A Delsarte–Yudin test of the tensor product of simplices with 8 and 8 vertices as a ground state of 1/r⁴ on S⁴⁸

N = 64 classical particles lie on the unit sphere in ℝ⁴⁹, and r is the chord between two. The energy E sums 1/r⁴ over all 2016 pairs, and E₀ is its minimum. The candidate is the tensor products of unit vectors to the vertices of regular simplices of 8 and 8 points.

Bounds are rounded outwards (lower ones down, upper ones up). Unlike other decimals, differences from a bound (also as percentages) use its printed value.

Inner products multiply. Changing a factor contributes −1/7 and −1/7 respectively, in 7 and 7 ways.

With t = x·y = 1 − r²/2, a pair has f(t) = 1/(2 − 2t)². The zonal polynomials of S⁴⁸ are P₁ = t, P₂ = (49t² − 1)/48, P₃ = (17t³ − t)/16, … Decimals are calculated from unrounded values, and then rounded.
t | partners n | f | P₂ | P₃
−1/7 | 14 | 49/256 | 0 | 2/343
1/49 | 49 | 2401/9216 | −1/49 | −149/117649
So E/N = ½ Σ n f = 142345/18432. The candidate's structure factors S_k = 1 + Σ n P_k are S₁ = 0, S₂ = 0, S₃ = 2448/2401, so it's a 2-design. Any configuration's S_k are sums of squares, and for h = Σ c_k P_k,
2E/N = 64c₀ − h(1) + Σ n (f − h) + Σ_(k≥1) c_k S_k.
A bound needs h ≤ f and c₁, c₂, … ≥ 0.

Interpolating f at its own −1/7, −1/7, 1/49, 1/49 gives Newton coefficients 49/256, 343/1024, 319333/589824, 0.756303, and h = 0.265136 + 0.545161 P₁ + (214375/294912) P₂ + 0.711815 P₃. It proves E₀/N ≥ 7.3598, and misses the candidate by (c₃S₃)/2 ≈ 0.363.

In an ideal 2-design, the 63 partners would have Σt = −1, Σt² = 15/49. Radau quadrature puts them at −1 and the root of 1519t + 17, that is at −1, −0.0112, with weights 0.3, 62.7. Let h touch f nearby. The divided differences of f at −1, 0, 0 are
order 0: 1/16, 1/4, 1/4
order 1: 3/16, 1/2
order 2: 5/16
Newton's products expand as
t + 1 = 1 + P₁
(t + 1)t = 1/49 + P₁ + (48/49) P₂
So h = 201/784 + (1/2) P₁ + (15/49) P₂. The slack f − h = (1/16)(t + 1)t²(7 − 5t)/(1 − t)² is nonnegative on [−1, 1). Hence E₀/N ≥ (64c₀ − h(1))/2 = (64 × 201/784 − 17/16)/2, and
7.6728 ≤ E₀/N ≤ 7.7228.

These bounds differ by 0.0500, which is 7.3% of the 0.689 saved over random positions. Of the slack, 90.6% comes from t = −1/7 and 9.4% from t = 1/49. The candidate is not a ground state: numerical descent reaches a verified E/N ≤ 7.7002, which is below the candidate's E/N by 0.0225, or 45% of the gap. So 7.6728 ≤ E₀/N ≤ 7.7002.

Lower degrees give 7.630 (degree 1, contacts at −0.016).